The 4fσ level of LiHe⁴⁺ at R = 3 bohr

An electron in ℝ³ has H = −½Δ − 3/r_A − 2/r_B in atomic units, with A and B fixed 3 apart. In ξ = (r_A+r_B)/3 and η = (r_B−r_A)/3, 4fσ has axial angular momentum m = 0, no node in ξ and 3 nodes in η. We enclose the 4fσ eigenvalue E.

Bounds are rounded outwards (lower ones down, upper ones up). Gaps and percentages come from the printed numbers, unless stated otherwise.

At R = 0 the level is the 4f state of charge 5, at −25/32. 1sσ, 2pσ, 3dσ and 4fσ never cross, so at large R they end at −9/2 (n = 1 on A), −2 (n = 1 on B), −9/8 (n = 2 on A) and −1/2 (n = 2 on B) (in a tie B's state is lower, as it feels the larger neighbour), 4fσ with parabolic numbers n₁ = 0, n₂ = 1.

With E = −(2/9)p², 2r_Ar_B(H−E) splits into
X = −∂(ξ²−1)∂ + p²(ξ²−1) − 15ξ on ξ > 1 and Y = −∂(1−η²)∂ + p²(1−η²) − 3η on |η| < 1.
Let α be X's lowest eigenvalue, and β Y's fourth. Both grow with p, and they cancel at the p of 4fσ. So any p and λ with α ≥ λ ≥ −β prove E ≥ −(2/9)p², and the reverse inequalities prove the reverse.

For a lower bound take p = 2.13 and λ = −14.35, and put ν = 15/2p = 250/71 and x = 4.26(ξ−1). Expand in Laguerre functions, f = e^(−x/2) Σ cₖLₖ(x). X is the diagonal 8.52(k+1/2) − ν(ν−1) − 15, plus D†D with D = x d/dx + x/2 − 179/71. D†D is a sum of squares that link neighbouring k. Dropping the squares that reach k ≥ 3 can only lower X + 14.35. It leaves a diagonal tail ≥ 20.2 and this form, exact in the proof and rounded here:
−5.267c₀² + 3.253c₁² + 11.77c₂² + (2.521c₀ + c₁)² + (1.521c₁ + 2c₂)².
Gaussian elimination, here and below on the exact form, gives the pivots 1.09 (c₀), 0.729 (c₁), 3.08 (c₂). Each negative one counts an eigenvalue under λ, and with no negative pivot, α ≥ −14.35.

On series Σ (2l+1)uₗPₗ(η) of Legendre polynomials, Y − 14.35 has the form Σ [(2l+1)(l²+l−17.35)uₗ² + 3(l+1)(uₗ−uₗ₊₁)² + 4.5369(l+1)(l+2)(uₗ−uₗ₊₂)²/(2l+3)]. Dropping the squares that reach l ≥ 7 leaves a tail ≥ 38.65 and this symmetric 7×7 band matrix:
l | diagonal | to l+1 | to l+2 | pivot
0 | −11.33 | −3 | −3.025 | −11.3
1 | −31.61 | −6 | −5.444 | −30.8
2 | −30.95 | −9 | −7.778 | −29.3
3 | −0.9237 | −12 | −10.08 | 2.27
4 | 71.00 | −15 | −12.37 | 30.3
5 | 182.2 | −18 | – | 23.6
6 | 350.8 | – | – | 271
With 3 negative pivots, β ≥ 14.35 and E ≥ −(2/9)(2.13)² ≥ −1.0082.

For an upper bound keep every square, but set the coefficients with k ≥ 3 or l ≥ 7 to zero, which can only raise α and β. At p = 2.12, λ = −14.37 and ν = 375/106, X + 14.37 gives
−5.368c₀² + 3.112c₁² + 11.59c₂² + (2.538c₀ + c₁)² + (1.538c₁ + 2c₂)² + (0.5377c₂)²,
which is about −0.88 at (c₀, c₁, c₂) = (9, −4, 1), so α < −14.37. Y − 14.37 gives Σ [(2l+1)(l²+l−17.37)uₗ² + 3(l+1)(uₗ−uₗ₊₁)² + 4.4944(l+1)(l+2)(uₗ−uₗ₊₂)²/(2l+3)]:
l | diagonal | to l+1 | to l+2 | pivot
0 | −11.37 | −3 | −2.996 | −11.4
1 | −31.72 | −6 | −5.393 | −30.9
2 | −31.15 | −9 | −7.705 | −29.5
3 | −1.209 | −12 | −9.988 | 1.95
4 | 70.63 | −15 | −12.26 | 22.6
5 | 196.4 | −18 | – | −45.1
6 | 388.2 | – | – | 445
With 4 negative pivots, β < 14.37 and E < −0.9987.

Keeping N Laguerre and L Legendre terms, and tuning p, gives these bounds on E. The spreads are the distances between the two bounds on α, and on β, at the true p.
N | L | α spread | β spread | lower | upper | gap/(−E) | time
0 | 0 | – | – | −3.37 | none | – | 8 ms
2 | 5 | 0.4 | 1 | −1.21 | −0.98 | 23% | 9 ms
3 | 7 | 0.002 | 0.008 | −1.0044 | −1.0032 | 0.12% | 8 ms
4 | 9 | 4×10⁻⁶ | 7×10⁻⁶ | −1.0033086 | −1.0033073 | 0.00013% | 7 ms
5 | 11 | 6×10⁻⁸ | 2×10⁻⁹ | −1.0033075383 | −1.0033075312 | 7.1×10⁻⁷% | 6 ms
The first row, with no squares, solves 2p + 7.5/p − 56.25/p² = 6. With long cuts but one whole group of squares omitted, the bound is −1.50 without p²(1−η²) (50% too low), −1.47 without D†D (47% too low) and −1.45 without 3(1−η) (45% too low).

Uncertified, the eigenfunctions of X and Y for 4fσ have ⟨ξ⟩ = 1.510, ⟨ξ²⟩ = 2.472, ⟨η⟩ = −0.059 and ⟨η²⟩ = 0.484. So ⟨1/r_A⟩ = (2/3)(1.510 − 0.059)/(2.472 − 0.484) = 0.487, ⟨1/r_B⟩ = (2/3)(1.510 + 0.059)/(2.472 − 0.484) = 0.526. Their unrounded values give ⟨−½Δ⟩ = 1.51 and, by the virial theorem, dE/dR = −0.17.

Going through the united atom's n = 4 shell, cuts that reach a gap of 0.01% before rounding give:
level | ξ, η nodes | p | N | L | E
4sσ | 3, 0 | 1.5 | 5 | 6 | [−0.52755, −0.52751]
4pσ | 2, 1 | 1.8 | 5 | 6 | [−0.69051, −0.69048]
4pπ | 2, 0 | 1.6 | 5 | 5 | [−0.57787, −0.57784]
4dσ | 1, 2 | 2.1 | 4 | 7 | [−0.95514, −0.95509]
4dπ | 1, 1 | 1.8 | 4 | 6 | [−0.74474, −0.74471]
4dδ | 1, 0 | 1.7 | 4 | 5 | [−0.63271, −0.63269]
4fσ | 0, 3 | 2.1 | 4 | 8 | [−1.0034, −1.0033]
4fπ | 0, 2 | 2.0 | 3 | 7 | [−0.86104, −0.86099]
4fδ | 0, 1 | 1.8 | 3 | 6 | [−0.75711, −0.75710]
4fφ | 0, 0 | 1.7 | 3 | 5 | [−0.67942, −0.67941]
This proves 4fσ < 4dσ < 4fπ < 4fδ < 4dπ < 4pσ < 4fφ < 4dδ < 4pπ < 4sσ.